Weighted clusters for a Kitaev–Heisenberg–Γ-type model on a 1/4-depleted diamond lattice, K = (1, 1, 1, 1), J = 0.3, Γ = 0.2

Spins 1/2 with Pauli matrices σ = (X, Y, Z) sit on an infinite diamond lattice with 1/4 of its sites removed. Its 3D cell has twelve sites (A1 to A8, B1 to B4), and A4(0,1,0) is A4 shifted by (0,1,0) cells. Each cell's 18 bonds form four symmetry classes:
class 1, K₁ = 1: x-bonds A1–A3, A2–A4(0,1,0), A5–A6, A7–A8 (making dimers)
class 2, K₂ = 1: x-bonds B1–B3, B2–B4(1,0,−1) (making dimers)
class 3, K₃ = 1: y-bonds A1–B1, A2–B2, A6–B4, A7–B3; z-bonds A3–B2(0,−1,0), A4–B1, A5–B3, A8–B4 (making three-site paths)
class 4, K₄ = 1: y-bonds A3–A4(1,0,0), A5–A8(0,−1,0); z-bonds A1–A2, A6–A7(−1,0,0) (making dimers)
H = Σ K σᵞᵢσᵞⱼ + J Σ σᵢ·σⱼ + Γ Σ (σᵅᵢσᵝⱼ + σᵝᵢσᵅⱼ) counts each bond once, with J = 0.3 and Γ = 0.2. Here γ is the bond's own axis, and α and β are the other two. Bound the ground-state energy per site, e.

Bounds are rounded outwards (lower ones down, upper ones up). Gaps and percentages come from the printed numbers.

Let k₁, k₂, k₃, k₄ be the means of ⟨σᵞσᵞ⟩ over each class, c₁, c₂, c₃, c₄ those of ⟨σ·σ⟩ over each class and g₁, g₂, g₃, g₄ those of ⟨σᵅσᵝ + σᵝσᵅ⟩ over each class. Then e = (1/3)k₁ + (1/6)k₂ + (2/3)k₃ + (1/3)k₄ + 0.1 c₁ + 0.05 c₂ + 0.2 c₃ + 0.1 c₄ + (1/15)g₁ + (1/30)g₂ + (2/15)g₃ + (1/15)g₄. A symmetry that permutes the bonds' axes permutes X, Y and Z with them, by a rotation that includes time reversal if the permutation is odd. One bond is diagonal in Bell states, with levels −1.9, −0.7, 0.9, 1.7. Term by term, e ≥ −(3/2) × 1.9 = −2.8500.

Any state bounds e from above. These repeat a unit along the given cell vectors, perhaps with commuting or disjoint gates on top, so that interval arithmetic can evaluate them on the infinite lattice.
optimized unit | repeated by | e ≤
twelve unentangled spins | (1,0,0) (0,1,0) (0,0,1) | −1.15 + 10⁻⁶
twelve spins with 18 commuting gates exp(−iθSᶻSᶻ), one a bond, in local axes | (1,0,0) (0,1,0) (0,0,1) | −1.4164
one 12-site cluster | (1,0,0) (0,1,0) (0,0,1) | −1.3727
one 13-site and one 11-site cluster joined by six 4-site gates | (1,0,0) (0,2,0) (0,1,−1) | −1.4449

For Anderson's cluster bound, spread one cell's total couplings, 4 for k₁, 2 for k₂, 8 for k₃, 4 for k₄, 1.2 for c₁, 0.6 for c₂, 2.4 for c₃, 1.2 for c₄, 0.8 for g₁, 0.4 for g₂, 1.6 for g₃ and 0.8 for g₄, over the matching terms in a cluster, to make an operator W. Averaged over its symmetry copies, ⟨W⟩ = 12e in the ground state, so e ≥ λ/12 for its lowest eigenvalue λ. The weights can be tuned, and other terms added with weights that cancel over equivalent places, since neither changes that average. These are four of 20 clusters tried with tuned weights, each the best trade-off of bound and simplicity in its size range, except II, picked as a weaker contrast:
I, A1 with its three neighbours and three further sites: A1, A2, A3, B1, A4, A4(1,0,0), B3
II, a class-3 bond with its four neighbours and one further site: A1, B1, A2, A3, A4, B3, A5
III, B1 with its three neighbours and five further sites: B1, B3, A1, A4, A3, A2(0,−1,0), B2(0,−1,0), A2, A3(−1,0,0)
IV, a class-1 bond with its four neighbours and four further sites: A1, A3, A2, A4(1,0,0), B1, B2(0,−1,0), A4, A2(0,−1,0), B3, B4(1,−1,−1)

The table has certified lower bounds on e, with the number of free weights in brackets. The gap is from a row's best bound to the best trial state's energy, relative to that energy's magnitude, 1.4449.
cluster | sites | bonds by class | equal weights | tuned weights | added pair terms | gap | seconds
I | 7 | 1+1+2+2 | −1.6766 | −1.6016 (6) | −1.5642 (60) | 8.3% | 1
II | 7 | 1+1+3+1 | −1.8076 | −1.6082 (6) | −1.5848 (63) | 9.7% | 1
III | 9 | 2+1+4+2 | −1.6559 | −1.5680 (3) | −1.5537 (37) | 7.5% | 2
IV | 10 | 2+2+4+2 | −1.6327 | −1.5574 (6) | not run | 7.8% | 3
On III, tuned weights close 42% of the gap from −1.6559 and added pair terms 6.8%.

Number the sites of IV from 1 to 10. Each row's terms share its weight evenly.
for | terms | equal weight | mean in a ground state of that W | tuned weight
k₁ | 1–2 | 2 | −0.353 | 3.8
k₁ | 7–8 | 2 | −0.673 | 0.2
k₂ | 5–9, 6–10 | 2 | −0.633 | 2
k₃ | 1–5, 2–6 | 4 | −0.411 | 5.9
k₃ | 5–7, 6–8 | 4 | −0.562 | 2.1
k₄ | 1–3, 2–4 | 4 | −0.794 | 4
c₁ | 1–2 | 0.6 | −0.890 | 1.2
c₁ | 7–8 | 0.6 | −1.880 | 0
c₂ | 5–9, 6–10 | 0.6 | −1.832 | 0.6
c₃ | 1–5, 2–6 | 1.2 | −1.080 | 1.8
c₃ | 5–7, 6–8 | 1.2 | −1.576 | 0.6
c₄ | 1–3, 2–4 | 1.2 | −2.381 | 1.2
g₁ | 1–2 | 0.4 | −0.150 | 1
g₁ | 7–8 | 0.4 | −0.098 | −0.2
g₂ | 5–9, 6–10 | 0.4 | −0.107 | 0.4
g₃ | 1–5, 2–6 | 0.8 | −0.145 | 1.4
g₃ | 5–7, 6–8 | 0.8 | −0.113 | 0.2
g₄ | 1–3, 2–4 | 0.8 | −0.065 | 0.8
Equal weights let k₁ be −0.673 on 7–8 but −0.353 on the equivalent 1–2. Tuning gives these two terms the weights 0.20 and 3.8, and both means become −0.504 in a mixture of the tuned W's lowest states. With these rounded weights, interval Cholesky factorization proves W ≥ −18.6896, so e ≥ −1.5575. The table's −1.5574 comes from a separate certificate, with the weights tuned to seven decimals.

The best lower bound is the table's entry for III with added pair terms, whose certificate isn't printed. So −1.5537 ≤ e ≤ −1.4449, which is 0.2949 to 0.4037 below the unentangled state's −1.15. Diagonalizing 12 sites with periods (1,0,0) (0,1,0) (0,0,1) gives an uncertified −1.5234.
uncertified mean | optimum of cluster III | best trial state | difference × coefficient in e
k₁ | −0.5503 | −0.4788 | 0.0238
k₂ | −0.5934 | −0.4740 | 0.0199
k₃ | −0.5182 | −0.4823 | 0.0239
k₄ | −0.5613 | −0.4719 | 0.0298
c₁ | −1.5391 | −1.4116 | 0.0128
c₂ | −1.7646 | −1.3927 | 0.0186
c₃ | −1.4284 | −1.4210 | 0.0015
c₄ | −1.6822 | −1.3858 | 0.0296
g₁ | −0.1435 | −0.3144 | −0.0114
g₂ | −0.1390 | −0.3142 | −0.0058
g₃ | −0.1411 | −0.3126 | −0.0229
g₄ | −0.1457 | −0.3130 | −0.0112
The last column adds up to 0.1086, which differs from cluster III's gap of 0.1088 owing to rounding.

Retuning cluster I, without added terms, at other values of Γ gives these bounds, beside some of its uncertified means:
Γ | e ≥ | g₁ | g₂ | g₃ | g₄
−0.4 | −1.6474 | 0.20 | 0.24 | 0.20 | 0.21
−0.2 | −1.5975 | 0.12 | 0.15 | 0.12 | 0.12
0 | −1.5774 | 0.00 | 0.00 | 0.00 | 0.00
0.4 | −1.6689 | −0.26 | −0.31 | −0.28 | −0.29
0.6 | −1.7676 | −0.35 | −0.40 | −0.37 | −0.38
1 | −2.0360 | −0.49 | −0.55 | −0.51 | −0.54
Used as a trial state at another Γ, the original ground state has energy e + ((1/3)g₁ + (1/6)g₂ + (2/3)g₃ + (1/3)g₄)(Γ − 0.2), which can't be below that row's bound. Since e ≤ −1.4449, Γ = 1 gives (1/3)g₁ + (1/6)g₂ + (2/3)g₃ + (1/3)g₄ ≥ (−2.0360 + 1.4449)/0.8 ≥ −0.739 and Γ = −0.4 gives (1/3)g₁ + (1/6)g₂ + (2/3)g₃ + (1/3)g₄ ≤ (−1.6474 + 1.4449)/(−0.6) ≤ 0.338.